Two-sided bounds on the ionization energies of FBS

FBS is linear, in the order F–B–S along z. It has F–B = 1.28 Å and B–S = 1.62 Å. Ĥ is the Coulomb Hamiltonian of 10 electrons (20 more are frozen) in 9 orbitals: 2π⁴ 9σ² 3π⁴ of Hartree–Fock (RHF) in cc-pVDZ, and the 4 virtual combinations closest to the STO-3G space. Its rounded integrals define a finite-basis problem, not the continuum one. Energies are in eV, with totals counted from E(RHF) = −521.734 Eh. The Fock levels are 2π −20.63 (90% on F), 9σ −14.72 (77% on S), 3π −10.91 (79% on S), 4π 6.09 (73% on B), 10σ 9.67 (59% on B) and 11σ 23.81 (59% on B). Percentages are uncertified weights of orbitals on atoms and, below, of vectors in excitations i → a of the RHF determinant (only the largest are listed).

ψ is the lowest of 1386 ¹A₁ states (in C₂v). Bound the vertical ionization energies I₁ ≤ I₂ ≤ …, counted within each symmetry, to ²B₂ and ²A₁ states of FBS⁺ in the same orbitals, with trial spaces of up to n + 1 holes and n particles (1h, 2h1p, …) and sharp floors under higher levels. Bounds are rounded outwards. Widths are taken from the printed bounds; other table entries, intermediate steps and diagnostics use unrounded values.

As exceptions, the intervals for I + ε and comparisons between bounds come from the printed numbers. In the tables, the Ritz value θ₁ is an upper bound, and so is rounded up.

A converged Temple bound fixes ψ's energy at −1.4241. Counted from there, Ritz values θ_j are upper bounds on I_j. Let W be the Gram matrix of their residuals, with W₁₁ = σ₁². Let β_m be level m + 1, rounded down after an untimed diagonalization and proved by a Cholesky factorization, so that I_(m+1) ≥ β_m. If θ_m < β_m, the eigenvalues of the m×m matrix θ_j δ_jk − W_jk/√((β_m − θ_j)(β_m − θ_k)) are lower bounds on I₁ to I_m (Lehmann; Temple for m = 1).

²B₂ has 2212 states, beginning with 95% 3π hole, 82% 2π hole, 90% 3π² → 4π and 91% 3π² → 4π, and β₁ = 18.31, β₂ = 19.46 and β₃ = 20.22. The bare 3π hole has θ = 10.911 + 1.424, and 15% of its variance is from 2h1p terms; its largest part is 18% 9σ 3π² → 4π 10σ. At 3h2p, θ₁ = 11.096, θ₂ = 18.466, W₁₁ = 6.039, W₂₂ = 7.401 and |W₁₂| = 0.4547. Temple gives I₁ ≥ 11.096 − 6.039/(18.31 − 11.096) ≈ 10.25. For m = 2 the diagonal is 11.096 − 6.039/8.364 = 10.37 and 18.466 − 7.401/0.994 = 11.02, and the coupling 0.4547/√(8.364×0.994) = 0.158, so I₁ ≥ 10.33 and I₂ ≥ 11.05.
space | size | ms | θ₁ | σ₁ | I₁ ≥ (m = 1) | I₁ ≥ (m = 2) | I₁ ≥ (m = 3) | I₂ without β₁
1h | 2 | 9 | 12.34 | 6.86 | 4.46 | – | – | ≤ 22.06
2h1p | 27 | 13 | 11.95 | 6.05 | 6.20 | – | – | ≤ 19.88
3h2p | 203 | 15 | 11.10 | 2.46 | 10.25 | 10.33 | −11.89 | [11.05, 18.47]
4h3p | 728 | 56 | 11.004 | 0.860 | 10.902 | 10.907 | 10.918 | [15.94, 18.39]
5h4p | 1484 | 440 | 10.996 | 0.320 | 10.981 | 10.982 | 10.983 | [18.19, 18.32]
6h5p | 2009 | 1200 | 10.9941 | 0.0334 | 10.9939 | 10.9939 | 10.9939 | [18.298, 18.312]
At 3h2p, m = 3 is 27 times looser than Temple.

²A₁ has 2212 states, beginning with 95% 9σ hole, 82% 3π² → 10σ, 86% 9σ 3π → 4π and 68% 3π² → 10σ, and β₁ = 22.49, β₂ = 23.20 and β₃ = 23.43. The bare 9σ hole has θ = 14.721 + 1.424, and 19% of its variance is from 2h1p terms; its largest part is 37% 9σ 3π² → 4π². At 2h1p, Temple gives I₁ ≥ 15.659 − 5.474²/(22.49 − 15.659) ≈ 11.27.
space | size | ms | θ₁ | σ₁ | I₁ ≥ (m = 1) | I₁ ≥ (m = 2) | I₁ ≥ (m = 3)
1h | 1 | 6 | 16.15 | 6.73 | 9.00 | – | –
2h1p | 27 | 17 | 15.66 | 5.47 | 11.27 | – | –
3h2p | 201 | 20 | 14.92 | 2.69 | 13.95 | −130 | –
4h3p | 731 | 66 | 14.786 | 0.745 | 14.713 | 14.719 | 13.556
5h4p | 1481 | 420 | 14.7787 | 0.265 | 14.7695 | 14.7703 | 14.7705
6h5p | 2011 | 1500 | 14.7780 | 0.0202 | 14.7778 | 14.7778 | 14.7778
At 3h2p, m = 2 is 150 times looser than Temple.

The best bounds, including those from β, compare with Koopmans' theorem (ε is the Fock level, as rounded) as follows, for the distinct tabulated levels enclosed to within 2 eV:
state | largest part | I | width/I | Koopmans' −ε | I + ε
1 ²B₂ | 95% 3π hole | [10.9939, 10.9941] | 0.0018% | 10.91 | [0.0839, 0.0841]
1 ²A₁ | 95% 9σ hole | [14.7778, 14.7780] | 0.0014% | 14.72 | [0.0578, 0.0580]
2 ²B₂ | 82% 2π hole | [18.31, 18.312] | 0.011% | 20.63 | [−2.320, −2.318]